A strict-correlation bound on the ground state of four electrons hopping on 9 sites of a triangular lattice

A finite lattice model has four spin-polarized electrons, at most one per site. Along two unit vectors at 60°, the sites are A (2,0), B (1,1), C (2,1), D (3,1), E (0,2), F (1,2), G (2,2), H (1,3), J (2,3):

    A
   B C D
  E F G
     H J

The gate-screened pair energy 120(1/r − 1/√(r² + 16)) is rounded to w = 91, 42, 33, 20, 16 at squared distances r² = 1, 3, 4, 7, 9. An attraction −w to each of E and G (−130 on the site itself) gives the rounded site energies v = A −66, B −133, C −133, D −111, E −163, F −182, G −163, H −133, J −111. With n_i counting the particles on site i, the Hamiltonian is Ĥ = T + Σ v_i n_i + W, where W is the total repulsion and T hops with amplitude −t = −15 along the bonds AB, AC, BC, BE, BF, CD, CF, CG, DG, EF, FG, FH, GH, GJ, HJ. E₀ is its lowest eigenvalue.

Bounds are rounded outwards (lower ones down, upper ones up). Gaps come from the printed numbers.

The pair energies are
   B  C  D  E  F  G  H  J
A 91 91 42 33 42 33 20 16
B    91 33 91 91 42 33 20
C       91 42 91 91 42 33
D          20 42 91 33 42
E             91 33 42 20
F                91 91 42
G                   91 91
H                      91

Upper bounds. Without hopping, the best configuration (list of occupied sites) is DEFJ, with repulsion 20 + 42 + 42 + 91 + 20 + 42 = 257 and site energy −567, so E₀ ≤ −310. A trial vector from diagonalizing 126 states gives E₀ ≤ −360.04, with ⟨n⟩ = A 0.22, B 0.37, C 0.21, D 0.82, E 0.98, F 0.28, G 0.21, H 0.34, J 0.58 (rounding makes them total 4.01). Gaps are relative to the 50.04 that hopping gains.

Lower bounds. For any potential u, Ĥ = (T + Σ (v_i + u_i) n_i) + (W − Σ u_i n_i). The first part describes free fermions, and is at least the sum of its lowest filled levels, which are rounded down here. The second is classical, and is at least its minimum over the 126 configurations.
1. Take u = 0. The filled levels sum to −213.32 − 174.79 − 152.23 − 147.80 = −688.14. The classical minimum is 173, at ADEJ. So E₀ ≥ −515.14 (gap 310%).
2. Take u = −v, which leaves bare hopping. The filled levels sum to −56.55 − 27.95 − 15.88 − 3.91 = −104.29. The classical minimum is 257 − 567 = −310, at DEFJ. So E₀ ≥ −414.29 (gap 108%).
3. Take the mean field of the trial occupations, Σ_{j≠i} w_ij ⟨n_j⟩, rounded and shifted: u = (30, 88, 123, 3, 0, 136, 134, 67, 10). The filled levels sum to −167.51 − 118.27 − 108.52 − 77.34 = −471.64. The classical minimum is 390 − 412 = −22, at BCGH. So E₀ ≥ −493.64 (gap 267%).
4. Maximize over u, which is Kohn–Sham theory with the strictly correlated functional, and round: u = (0, 67, 85, 29, 54, 99, 96, 47, 20). The filled levels sum to −133.87 − 114.65 − 96.61 − 84.32 = −429.45. The classical minimum is 252 − 197 = 55, at AEGH (tied with BDEH, BDFJ, CDEH, CEGJ and DEFJ). So E₀ ≥ −374.45 (gap 29%).

Before u is rounded, mixtures of the free ground states and of the classical minima share one density, A 0.16, B 0.24, C 0.22, D 0.73, E 0.94, F 0.44, G 0.27, H 0.45, J 0.55 (uncertified). The determinant of the filled levels is itself a trial state, with energy at most −349.5. The gap of 14.41 has two sources: the trial vector lies 4.72 above step 4's sum of levels and 9.69 above its classical minimum. Eight of the vector's likeliest configurations are
configuration | repulsion W | Σu | W − Σu above its minimum | probability
DEFJ | 20 + 42 + 42 + 91 + 20 + 42 = 257 | 202 | 0 | 0.165
BDEJ | 33 + 91 + 20 + 20 + 42 + 20 = 226 | 170 | 1 | 0.145
BDEH | 33 + 91 + 33 + 20 + 33 + 42 = 252 | 197 | 0 | 0.104
CDEJ | 91 + 42 + 33 + 20 + 42 + 20 = 248 | 188 | 5 | 0.072
ADEH | 42 + 33 + 20 + 20 + 33 + 42 = 190 | 130 | 5 | 0.065
ADEJ | 42 + 33 + 16 + 20 + 42 + 20 = 173 | 103 | 15 | 0.061
CDEH | 91 + 42 + 42 + 20 + 33 + 42 = 270 | 215 | 0 | 0.051
DEFH | 20 + 42 + 33 + 91 + 42 + 91 = 319 | 229 | 35 | 0.038

Changing the hopping, with u optimized anew and each gap relative to that hopping's gain:
t | E₀ ≥, with u = 0 | E₀ ≥, best u | E₀ ≤ | gap
2 | −470.8 | −312.08 | −310.94 | 121%
5 | −477.4 | −321.93 | −316.10 | 96%
15 | −515.2 | −374.45 | −360.04 | 29%
20 | −539.0 | −403.98 | −388.80 | 19%
50 | −709.0 | −600.12 | −579.89 | 7.5%
200 | −1736.8 | −1633.23 | −1607.73 | 2.0%